Uncertainty principles compared for a Coulomb-plus-linear potential in three dimensions

A particle in three dimensions has H = −∇² + V with V = 9r − 16/r (ħ²/2m = 1). E₀ is its lowest energy. Find which inequalities for the kinetic energy T bound E₀, and how well.

Bounds are rounded outwards (lower ones down, upper ones up). Gaps and percentages come from the rounded numbers as printed.

The ground state has no node, so work among radial states. Here ∇²ψ = ψ″ + 2ψ′/r, with weight r².

The radial field r^q has divergence (q + 2)r^(q − 1), so Cauchy–Schwarz gives 4T⟨r^(2q)⟩ ≥ (q + 2)²⟨r^(q − 1)⟩². The power means ⟨r^k⟩^(1/k) grow with k.

Hardy, q = −1. T ≥ (1/4)⟨1/r²⟩, so H ≥ U = 9r − 16/r + 1/(4r²), and
  r²(U + 256) = 9r³ + 256r² − 16r + 1/4 = 256(r − 1/32)² + 9r³ ≥ 0
gives E₀ ≥ −256.

Coulomb, q = 0. With s = 1/⟨1/r⟩, T ≥ 1/s², while ⟨r⟩ ≥ s and ⟨1/r⟩ = 1/s. So ⟨H⟩ ≥ F = 9s − 16/s + 1/s², and
  s²(F + 63) = 9s³ + 63s² − 16s + 1 = (s − 1/8)²(9s + 1967/32) + (121/32)(s − 9/88)² ≥ 0
gives E₀ ≥ −63.

Heisenberg, q = 1. With s = √⟨r²⟩, T ≥ 9/(4s²). But ⟨r⟩ ≤ s and ⟨1/r⟩ ≥ 1/s point the wrong way for 9r and −16/r, so the minimum of 9s − 16/s + 9/(4s²), about −25.97, is not shown to be a bound. Numerically it lies above E₀.

Sharing T. A share α holds off the attraction, as αT − 16⟨1/r⟩ ≥ −64/α by q = 0, and the rest uses q = 1/2, with s = ⟨r⟩ and T ≥ 25/(16s²). The best share is near 0.99. For α = 99/100 the rest is at least F = 9s + 1/(64s²), and
  s²(F − 2) = 9s³ − 2s² + 1/64 = 9s(s − 1/6)² + (s − 1/8)² ≥ 0
gives E₀ ≥ −6400/99 + 2 = −6202/99 > −62.6465.

Upper bound. The mean energy of any trial state is at least E₀. The state ψ = e^(−ar) has ⟨rⁿ⁺¹⟩/⟨rⁿ⟩ = (n + 3)/(2a), and kinetic energy a². So ⟨H⟩ = a² + 27/(2a) − 16a, which has a minimum near a = 8.10, and a = 65/8 gives E₀ ≤ 4225/64 + 108/65 − 130 < −62.3228.

So −62.6465 ≤ E₀ ≤ −62.3228, a gap of 0.49% of the kinetic energy (65.6). Numerically (uncertified) E₀ ≈ −62.32678. On the same scale the lower bounds −256.0000, −63.0000 and −62.6465 miss it by 295%, 1.0% and 0.49%, and the upper by 0.0061%.